Orientation of bromostannane in 15 kV/cm and 10 GW/cm²

Treat bromostannane (SMILES [Br][SnH3]) as a rigid symmetric top with B = 1.607 GHz. A static field of 15 kV/cm acts on its dipole of 2.47 D, and a nonresonant laser of 10 GW/cm², polarized along that field, acts on its polarizability anisotropy of 3.1 Å³ (B3LYP/def2-SVPD). The coupling is 0.5034 GHz per D·kV/cm and 0.3163 GHz per Å³·GW/cm². In units of B, rounded, with constants dropped and nuclear spin ignored,

H = J² − 11.6 cos θ − 6.1 cos²θ,

where θ is the angle between axis and field. The angular momentum J has projection M = 3 on the field and K = −1 on the axis. Bound the lowest energy E in this sector, and its ⟨cos θ⟩. All claims are about this model, not about experiment.

Bounds, including derived ones and the tabulated min U and max U, are rounded outwards (lower ones down, upper ones up). Slacks come from the printed numbers.

Put c = cos θ and write the state's θ dependence as (1 − c)²(1 + c)f(c). Then H takes f to −(1 − c²)f″ + (2 + 8c)f′ + (12 − 11.6c − 6.1c²)f. Dropping the derivatives gives E ≥ −5.70, from c = 1. The field-free state f = 1 has ⟨c⟩ = −0.25 and ⟨c²⟩ = 1/6, so E ≤ 13.884.

For f = exp(∫W dc) the local energy is

U = 12 − 11.6c − 6.1c² + (2 + 8c)W − (1 − c²)(W′ + W²),

and Barta's inequalities put E between its least and greatest values on [−1, 1]. The least is concave in W, so finding a good polynomial W is a convex problem.

W = 1.45 gives U ≈ 12.798 − 3.998c², with minima 8.80 at c = ±1.

W = 1.444 + 0.56c gives U ≈ 12.2429 − 0.5453c + 0.7115c² + 1.6173c³ + 0.3136c⁴, with minima 12.196 at c = −1 and 12.175 at c = 0.22.

W = 1.4664 + 0.4683c − 0.1335c² gives U ≈ 12.31417 − 0.03863c + 0.17025c² + 0.16347c³ − 0.19005c⁴ − 0.12504c⁵ + 0.01782c⁶, with minima 12.3124 at c = −1, 12.3122 at c = 0.1 and 12.3120 at c = 1.

In the table, Ritz's upper bound uses a polynomial f of one degree more than W. Degree 25 gives E ≤ 12.32772971, which is 1.56 below the field-free state's energy. Slack is the distance from min U up to that bound, relative to 1.56. The moments are those of the dual optimum, an uncertified distribution on the lowest points of U.

degree of W | min U | slack | max U | Ritz | ⟨c⟩ | ⟨c²⟩ | time
0 | 8.8 | 226% | 12.80 | 12.70 | −0.250 | 1.000 | 30 ms
1 | 12.17 | 10% | 14.4 | 12.375 | 0.080 | 0.158 | 50 ms
2 | 12.312 | 1.0% | 12.364 | 12.3314 | 0.082 | 0.122 | 70 ms
3 | 12.32716 | 0.037% | 12.416 | 12.32792 | 0.075 | 0.123 | 100 ms
5 | 12.327688 | 0.0027% | 12.3339 | 12.32772988 | 0.076 | 0.122 | 100 ms
7 | 12.3277279 | 0.00012% | 12.32851 | 12.32772971 | 0.076 | 0.122 | 200 ms

The state of degree 25 has ⟨c⟩ = 0.076 and ⟨c²⟩ = 0.122. Altogether 12.3277279 ≤ E ≤ 12.32772971, or about 19.81 GHz for bromostannane. Ritz's bound is at least as close as Barta's in every row. The constant W = 11.6/8 would make U flat, and the bound exact, if the cos²θ coupling were W² ≈ 2.10 in place of 6.1.

E is concave in the coupling x = 11.6 of cos θ, with slope −⟨cos θ⟩. Lower bounds on either side (each from its own W), with the Ritz bound at x (rounded up), therefore enclose the slope. W of degree 0 gives E ≥ 1 at x = −18.4 and E ≥ 1 at 41.6, so (1 − 13)/30 ≤ ⟨cos θ⟩ ≤ (13 − 1)/30, or −0.40 ≤ ⟨cos θ⟩ ≤ 0.40. W of degree 1 gives E ≥ 12.29 at x = 8.6 and E ≥ 11.83 at 14.6, so (12.29 − 12.33)/3 ≤ ⟨cos θ⟩ ≤ (12.33 − 11.83)/3, or −0.02 ≤ ⟨cos θ⟩ ≤ 0.17. W of degree 7 gives E ≥ 12.3284848 at x = 11.59 and E ≥ 12.326968 at 11.61, so (12.3284848 − 12.3277298)/0.01 ≤ ⟨cos θ⟩ ≤ (12.3277298 − 12.326968)/0.01, or 0.07550 ≤ ⟨cos θ⟩ ≤ 0.07618. The mean dipole of bromostannane along the field is between 0.1864 and 0.1882 D.

Gaps and ratios use the printed bounds unless stated. Intermediate decimals and uncertified values are each rounded from full precision. The final lower bound is the table's at degree 7.